Rotational levels of ⁸⁹Y⁷⁹Br up to J = 80

For the ¹Σ⁺ state of ⁸⁹Y⁷⁹Br, let ρ = r/(2.577 Å) > 0 be the scaled bond length and z = 1 − 1/ρ. At rotational quantum number J, in cm⁻¹,

H_J = 0.06072(−d²/dρ² + J(J + 1)/ρ²) + V, V = 285800z² − 366000z³ − 264000z⁴ + 293000z⁵ + 20000000z⁶.

The constant B = 0.06072 belongs to the reduced mass 41.807 u. V was fitted to CCSD(T)/def2-TZVPP energies from 2.34 to 2.88 Å (rms error 0.7 cm⁻¹ about its unrounded minimum) and made to keep a single well outside that range; the rounded numbers define H_J.

Bound the lowest eigenvalue E(J) for J ≤ 80, and the rotational constant B₀ = 0.06072⟨1/ρ²⟩ of the J = 0 state. All claims are about this model, not about experiment.

Bounds, including the coefficients of linear ones, the range of B₀'s percentage change and any figure marked "at least", are rounded outwards (lower ones down, upper ones up). Gaps and percentages come from the printed numbers.

By Sturm's theorem V ≥ 233990z² for all z < 1. The right side is Kratzer's potential, 233990/ρ² − 467980/ρ + 233990. Its 1/ρ² term joins the centrifugal one, leaving a Coulomb problem at any J. With g = 233990/0.06072 = 3853590.25 and n = ½ + √(g + (J + ½)²),

E(J) ≥ 233990·(1 − g/n²).

At J = 0, n = 1963.556418 and E ≥ 119.1; at J = 80, n = 1965.206212 and E ≥ 511.6. The curve 235000(z − 0.0004)² − 1, also under V and with its own g = 3870223.98, gives a lower bound β on the next level when n is raised by 1.

Trial functions ρ^p exp(−bρ) have rational moments. For J = 0 take p = 2168 and b = 2166, so that (4336 − k)⟨zᵏ⁺¹⟩ = (4 − 2k)⟨zᵏ⟩ + k⟨zᵏ⁻¹⟩ and ⟨z⟩ = 0.000923, ⟨z²⟩ = 0.000231106, ⟨z³⟩ = 4.257×10⁻⁷, ⟨z⁴⟩ = 1.60×10⁻⁷, ⟨z⁵⟩ = 2.46×10⁻¹⁰ and ⟨z⁶⟩ = 1.84×10⁻¹⁰. The kinetic energy is 0.06072·2166²/4335 = 65.7143 and ⟨V⟩ = 66.0501 − 0.1558 − 0.0422 + 0.0001 + 0.0037. The sum ε, rounded up below, is an upper bound, and with the variance σ² Temple's lower bound is ε − σ²/(β − ε).

J | Kratzer's bound | p | b | ε | σ² | β | Temple's bound
0 | 119.1 | 2168 | 2166 | 131.571 | 9.84 | 356.6 | 131.526
20 | 144.6 | 2167.15 | 2165 | 157.030 | 9.84 | 382.1 | 156.986
40 | 218.6 | 2166.7 | 2164 | 230.960 | 9.84 | 455.9 | 230.915
60 | 341.0 | 2163.65 | 2160 | 353.282 | 9.92 | 578 | 353.237
80 | 511.6 | 2164.95 | 2160 | 523.873 | 9.83 | 748.2 | 523.828

At J = 80 the gap between the bounds, relative to the rotational energy 392.3, is 3.1% with Kratzer's curve (200 ms) and 0.011% with Temple's (70 ms, given β). Mixing in the powers ρ^(p−2) to ρ^(p+2) gives [523.859733, 523.859745], or 3.1×10⁻⁶% (4 ms, given β, p and b), and with ρ^(p−4) to ρ^(p+4) the gap is 2.5×10⁻⁷% (7 ms). Those nine functions give 131.557588 ≤ E(0) ≤ 131.557589, 157.017475 ≤ E(20) ≤ 157.017476, 230.946535 ≤ E(40) ≤ 230.946536, 353.269082 ≤ E(60) ≤ 353.269083 and 523.859742 ≤ E(80) ≤ 523.859743.

H_J is linear in λ = J(J + 1), so E is a minimum of linear functions and concave in λ. It lies above the chord from λ = 0 to 6480, and below the line given by the J = 0 trial function, whose ⟨1/ρ²⟩ is 4332²/(4336·4335). For all 81 values of J at once,

131.557 + 0.0605404λ ≤ E(J) ≤ 131.571 + 0.0606221λ.

At J = 40 (λ = 1640) this reads 230.843256 ≤ E ≤ 230.991244. The chord loses 0.10 there, against 12 for Kratzer's curve.

B₀ is the slope at λ = 0, so it lies between the slopes of the chords on either side. The operator is just as well defined for the unphysical λ = ±¼. Thirteen functions give E ≥ 131.54243209144 at λ = −¼, E ≤ 131.55758814391 at 0 and E ≥ 131.57274419473 at ¼, so 0.0606242032 ≤ B₀ ≤ 0.0606242099. Zero-point motion thus changes the rotational constant of ⁸⁹Y⁷⁹Br by −0.1578% to −0.1577%. Dunham's first-order estimate, with ω = 2√(0.06072·285800) and a₁ = −366000/285800 − 2, is B + 3B²(1 + a₁)/ω = 0.0606242564, too high by at least 4.6×10⁻⁸.

Concavity also makes the rigid rotor E(0) + B₀λ an upper bound. Its certified excess, beside the usual centrifugal estimate (0.06072²/285800)λ², is:

J | excess | estimate
20 | [0.0022773, 0.0022822] | 0.00227562
40 | [0.034745, 0.034759] | 0.0346968
60 | [0.173088, 0.173116] | 0.172808
80 | [0.542681, 0.542728] | 0.541691

At J = 80 the estimate is too low by at least 0.00099.

Gaps and ratios use the printed bounds unless stated. Intermediate decimals and uncertified values are each rounded from full precision.